Ground-state bootstrap of two coupled Kerr oscillators with two-photon driving

Bosonic modes a and b have, with no cut-off on the number of quanta,
  H = a†²a² + 2a†a + 2(a†² + a²) + b†²b² − b†b + (a†b + b†a) − 0.25(a†b† + ab).
Bound its lowest eigenvalue E₀ on both sides.

Bounds, including derived ones, are rounded outwards (lower ones down, upper ones up). Widths and growth factors come from the printed numbers, and keep two significant digits.

Means are taken in a ground state, averaged over (a, b) → (−a, −b) and complex conjugation, so they are real. The equations of motion are
  [a, H] = 2a†a² + 4a† + 2a − 0.25b† + b
  [b, H] = 2b†b² − 0.25a† + a − b
Stationarity, ⟨[O, H]⟩ = 0, gives
  O = a²: 4⟨a†a³⟩ + 6⟨a²⟩ + 8⟨a†a⟩ + 2⟨ab⟩ − 0.5⟨b†a⟩ + 4 = 0
  O = a†b: −2⟨a†b†a²⟩ + 2⟨b†²ab⟩ − 0.25⟨a²⟩ + ⟨a†a⟩ − 4⟨ab⟩ − 3⟨b†a⟩ + 0.25⟨b²⟩ − ⟨b†b⟩ = 0
  O = ab: 2⟨a†a²b⟩ + 2⟨b†ab²⟩ + ⟨a²⟩ − 0.25⟨a†a⟩ + ⟨ab⟩ + 4⟨b†a⟩ + ⟨b²⟩ − 0.25⟨b†b⟩ − 0.25 = 0
  O = b²: 4⟨b†b³⟩ + 2⟨ab⟩ − 0.5⟨b†a⟩ = 0
No operator lowers the ground energy, so ⟨O†[H, O]⟩ ≥ 0:
  O = a: −2⟨a†²a²⟩ − 4⟨a²⟩ − 2⟨a†a⟩ + 0.25⟨ab⟩ − ⟨b†a⟩ ≥ 0
  O = a†: 2⟨a†²a²⟩ + 4⟨a²⟩ + 6⟨a†a⟩ − 0.25⟨ab⟩ + ⟨b†a⟩ + 2 ≥ 0
  O = b: −2⟨b†²b²⟩ + 0.25⟨ab⟩ − ⟨b†a⟩ + ⟨b†b⟩ ≥ 0
  O = b†: 2⟨b†²b²⟩ − 0.25⟨ab⟩ + ⟨b†a⟩ + 3⟨b†b⟩ − 1 ≥ 0
  O = a†a: −8⟨a²⟩ + 0.25⟨ab⟩ − ⟨b†a⟩ ≥ 0
  O = a†b: 2⟨a†²b†a²b⟩ − 2⟨a†b†²ab²⟩ + 0.25⟨a†a²b⟩ − ⟨a†b†a²⟩ + 4⟨b†a²b⟩ + 7⟨a†b†ab⟩ − 0.25⟨b†ab²⟩ + ⟨b†²ab⟩ − 2⟨b†²b²⟩ + 0.5⟨ab⟩ − ⟨b†a⟩ + 3⟨b†b⟩ ≥ 0

For a short certificate, H equals −5.2 + Σ v†Gv, where the positive pivots of G's Gaussian elimination show that it is a sum of squares:
  v = (a², b†b, b†a, a†b, a†a, 1), G = [0.9678, 0, 0, 0, 0, 1.573; 0, 1, 0.29, −0.29, −0.171, −1.265; 0, 0.29, 0.175, 0, −0.0504, −0.119; 0, −0.29, 0, 0.167, 0.0504, 0.6016; 0, −0.171, −0.0504, 0.0504, 0.0322, 0.2109; 1.573, −1.265, −0.119, 0.6016, 0.2109, 4.902], pivots ≈ 0.97, 1.0, 0.091, 0.0051, 0.0025, 0.054
    v†Gv = a†²a² + b†²b² + 1.573(a†² + a²) + 0.629a†a + 0.823(a†b + b†a) − 1.363b†b + 4.902
  v = (b, a, b†, a†), G = [0.246, 0.313, 0, 0.049; 0.313, 1.19, −0.299, 0.427; 0, −0.299, 0.117, −0.136; 0.049, 0.427, −0.136, 0.181], pivots ≈ 0.25, 0.79, 0.0041, 0.0026
    v†Gv = 0.427(a†² + a²) + 1.371a†a − 0.25(a†b† + ab) + 0.177(a†b + b†a) + 0.363b†b + 0.298
So E₀ ≥ −5.2.

By themselves, squares O†O with O above degree 2 add nothing, since their leading terms can't cancel. They count in the rows that impose both ⟨O†O⟩ ≥ 0 and ⟨O†[H, O]⟩ ≥ 0. The table has the least and greatest ⟨H⟩ that the constraints allow, for all O up to a degree, from exactly checked semidefinite duals. The width between them is relative to 0.547, the best upper bound's gain over the best coherent state, whose energy is about −3.867.

constraints | free moments | lower | upper | width | seconds
squares only | 25 | −4.591 | none | — | 0.04
both, degree 2 | 35 | −4.571 | −1.870 | 4.9 | 0.1
both, degree 3 | 76 | −4.435 | −4.312 | 0.22 | 0.7
both, degree 4 | 138 | −4.4135144 | −4.4071 | 0.012 | 6
both, degree 5 | 225 | −4.413512029 | −4.413512019 | 1.8×10⁻⁸ | 74

A trial state with 30 oscillator states a mode gives E₀ ≤ −4.413512028. With constraints left out at degree 4, each bound's distance from the opposite end of the best interval, [−4.413512029, −4.413512028], grows by the factor in brackets:

restriction | lower | upper
O above degree 2 only annihilates | −4.469 (×23000) | −3.977 (×68)
O above degree 2 has at most one creation operator | −4.41432 (×340) | −4.366 (×7.4)
no O above degree 2 mixes modes | −4.4208 (×3100) | −4.287 (×20)
⟨O†[H, O]⟩ ≥ 0 only to degree 3, stationarity kept | −4.4135144 (×1.0) | −4.4064 (×1.1)
⟨O†O⟩ only to degree 3 | −4.4190 (×2300) | −4.397 (×2.6)

With ⟨H⟩ at most the trial state's energy, the constraints bound other means, beside uncertified values.

mean of | certified at degree 4 | an optimum with squares only
a†a | [1.46715, 1.46721] | 1.38
b†b | [1.41083, 1.41097] | 1.46
a†²a² | [2.43231, 2.43237] | 2.49
a†² + a² | [−3.10401, −3.10397] | −3.15
a†b + b†a | [−2.65500, −2.65482] | −2.56
a†b† + ab | [2.71707, 2.71711] | 2.55
a†b†ab | [2.11408, 2.11420] | 2.08

The best coherent state, rounded to a = 1.2i and b = −1.1i, gives E₀ ≤ −3.852. The ratio ⟨a†²a²⟩/⟨a†a⟩² is in [1.1298, 1.1301], so the quanta are bunched. The variance of a + a† is in [0.8302, 0.8305], below the vacuum's 1. The covariance of a†a and b†b is positive, in [0.04389, 0.04431].